Casimir bounds for Cr₃V as a triangle with a dangling site

Sites 1, 2, 3 are Cr³⁺ (s = 3/2); site 4 is V⁴⁺ (s = 1/2). H = Σ J Sᵢ·Sⱼ over 4 bonds (model values, cm⁻¹):
J = 10 on 3–4
J = 6 on 1–2, 1–3, 2–3
Bound E₀, the lowest of its 128 energies, by splitting H into solvable pieces.

Bounds are rounded outwards (lower ones down, upper ones up). Gaps come from the printed bounds.

If H is a sum of pieces, E₀ is at least the sum of their lowest eigenvalues. S(A) sums the spins on the sites A, so S(A)² = Σ s(s+1) + 2Σ Sᵢ·Sⱼ. Two such spins of sizes a and b, coupled to c (written a ⊗ b → c), have S(A)·S(B) = [c(c+1) − a(a+1) − b(b+1)]/2. Images are under (1 2).

Minimizing each bond, E₀ ≥ −3×6×(3/2)×(3/2 + 1) − 10×(1/2)×(3/2 + 1) = −80. That would need S₃·S(1,2,4) = −2×3.75 − 1.25 = −8.75, below its minimum −6.75.

A star is a site with some of its neighbours. A linear program shares the couplings among stars:
  3 S₃·S(1,2,4) ≥ −3×(3/2)×(7/2 + 1) = −20.25
  3 S₁·S(2,3) ≥ −3×(3/2)×(3 + 1) = −18; likewise S₂·S(1,3)
  7 S₃·S₄ ≥ −7×(1/2)×(3/2 + 1) = −8.75
Pairs in several pieces get their full J: 2×3 = 6 on 1–2, 1–3; 7 + 3 = 10 on 3–4 (and pairs equivalent by symmetry). So E₀ ≥ −20.25 − 2×18 − 8.75 = −65. No weights do better: ⟨Sᵢ·Sⱼ⟩ = −3.25 on 1–2; −2.75 on 1–3, 2–3; −1.25 on 3–4 obeys all such inequalities at this energy. But it makes S(1,2,3)² = 11.25 + 2×(−3.25 − 2×2.75) = −6.25, below its minimum 0.75.

Adding triangles:
  3 S(1,2,3)² ≥ 3×(1/2)×(3/2) = 2.25
  10 S₃·S₄ ≥ −10×(1/2)×(3/2 + 1) = −12.5
Subtract the squares' s(s+1) terms, 9×3.75 = 33.75. So E₀ ≥ 2.25 − 12.5 − 33.75 = −44.

Any state's mean energy bounds E₀ from above. A collinear state with 3 down frustrates 1–2 and gives −2×13.5 − 7.5 + 13.5 = −21. In a coupled state Sᵢ acts as gᵢS(A) (projection theorem), with g = 1 at first. Joining A to B adds the energy K times the product S(A)·S(B), where K = Σ J gᵢgⱼ over the bonds between them:
  S₃ with S₄, 3/2 ⊗ 1/2 → 1: product (2 − 3.75 − 0.75)/2 = −1.25, K = 10, energy −12.5; g scales by (3.75 − 1.25)/2 = 5/4 and −1/4.
  S₂ with S(3,4), 3/2 ⊗ 1 → 3/2: product (3.75 − 3.75 − 2)/2 = −1, K = 6×(5/4) = 7.5, energy −7.5; g scales by (3.75 − 1)/3.75 = 11/15 and 4/15.
  S₁ with S(2,3,4), 3/2 ⊗ 3/2 → 0: product (0 − 3.75 − 3.75)/2 = −3.75, K = 6×(11/15) + 6×(1/3) = 6.4, energy −24.
So E₀ ≤ −12.5 − 7.5 − 24 = −44, with S = 0.

method | certified E₀ | relative gap to −44.000
4 bonds | ≥ −80.000 | 82%
+ 6 stars | ≥ −65.000 | 48%
+ 1 triangle | ≥ −44.000 | 0
SDP, ⟨O†O⟩ ≥ 0 for O linear in the spins (4 moments, <0.1 s) | ≥ −50.521 | 15%
SDP, O quadratic (13 moments, <0.1 s) | ≥ −44.0001 | <0.001%
collinear | ≤ −21.000 | 52%
coupled | ≤ −44.000 | 0

The bounds meet: E₀ = −44 cm⁻¹ exactly, and the coupled state minimizes every piece of the last split at once.